An electron in a tetragonal nanocrystal with 14 facets

In nm, the crystal is cut out by z ≤ 6, x + y ≤ 6 and 2x + z ≤ 12, with their images under all sign changes and the exchange of x and y. Bound the lowest eigenvalue λ of the continuum −∇² with hard walls, and the confinement energy 38.1λ/m meV for an effective mass of m = 0.04 electron masses.

Bounds are rounded outwards (lower ones down, upper ones up). Gaps, percentages and energies in meV come from the printed bounds.

facet | copies | corners | area | distance from (0, 0, 0) | copies×area/distance
z = 6 | 2 | (−3, −3, 6), (3, −3, 6), (3, 3, 6), (−3, 3, 6) | 36 | 6 | 12
x + y = 6 | 4 | (3, 3, −6), (0, 6, 0), (3, 3, 6), (6, 0, 0) | 36√2 | 3√2 | 48
2x + z = 12 | 8 | (6, 0, 0), (3, 3, 6), (3, −3, 6) | 9√5 | 12√5/5 | 30

The volume is 144 + 288 + 288 = 720, and a ball of that volume has a lower level (Faber–Krahn), so λ ≥ 0.3192. A trial state that is constant on scaled copies of the surface gives λ ≤ π²Σ(area/distance)/(3×volume) ≈ π²×90.000/(3×720.00), at most 0.4113.

The section at height z or −z has the area S = 72 − z² for 0 ≤ z ≤ 6. By Faber–Krahn in the plane it costs at least V = (2.4048255…)²π/S, so the lowest level of −f″ + Vf is a lower bound. With each slab's least V, integrate −f″ + Vf = 0.335f downwards from f(6) = 0:

down to z | largest S | V ≥ | −f′/f
5.6 | 40.64 | 0.447 | 2.51
5.2 | 44.96 | 0.404 | 1.27
4.8 | 48.96 | 0.371 | 0.852
4.4 | 52.64 | 0.345 | 0.639
4 | 56.00 | 0.324 | 0.505
3.6 | 59.04 | 0.307 | 0.411
3.2 | 61.76 | 0.294 | 0.339
2.8 | 64.16 | 0.283 | 0.280
2.4 | 66.24 | 0.274 | 0.229
2 | 68.00 | 0.267 | 0.185
1.6 | 69.44 | 0.261 | 0.145
1.2 | 70.56 | 0.257 | 0.107
0.8 | 71.36 | 0.254 | 0.071
0.4 | 71.84 | 0.252 | 0.037
0 | 72.00 | 0.252 | 0.0037

With no node and f still growing at the middle, λ ≥ 0.335. Among states even under x → −x, y → −y and z → −z, Liu's Crouzeix–Raviart bound (7752 faces) puts the first two levels above 0.340 and 0.835. Given the second, Lehmann–Goerisch turns each Ritz upper bound into a lower one, here with polynomials on 54 tetrahedra:

degree | functions | lower | upper | gap/upper | time
2 | 81 | 0.3545 | 0.3592 | 1.3% | 20 ms
3 | 261 | 0.35639 | 0.35668 | 0.081% | 40 ms
4 | 606 | 0.356502 | 0.356558 | 0.016% | 70 ms
6 | 2007 | 0.3565279 | 0.3565350 | 0.0020% | 0.4 s

With 0.3565279 ≤ λ ≤ 0.3565350, the energy is 339.592 to 339.600 meV, of which Faber–Krahn proves 90% and the slices 94%. The lowest level that is odd under x → −x lies in [0.78864, 0.78888], by the same method, so it is 411.58 to 411.82 meV higher. The lowest level that is odd under z → −z lies in [0.58620, 0.58638], by the same method, so it is 218.75 to 218.94 meV higher.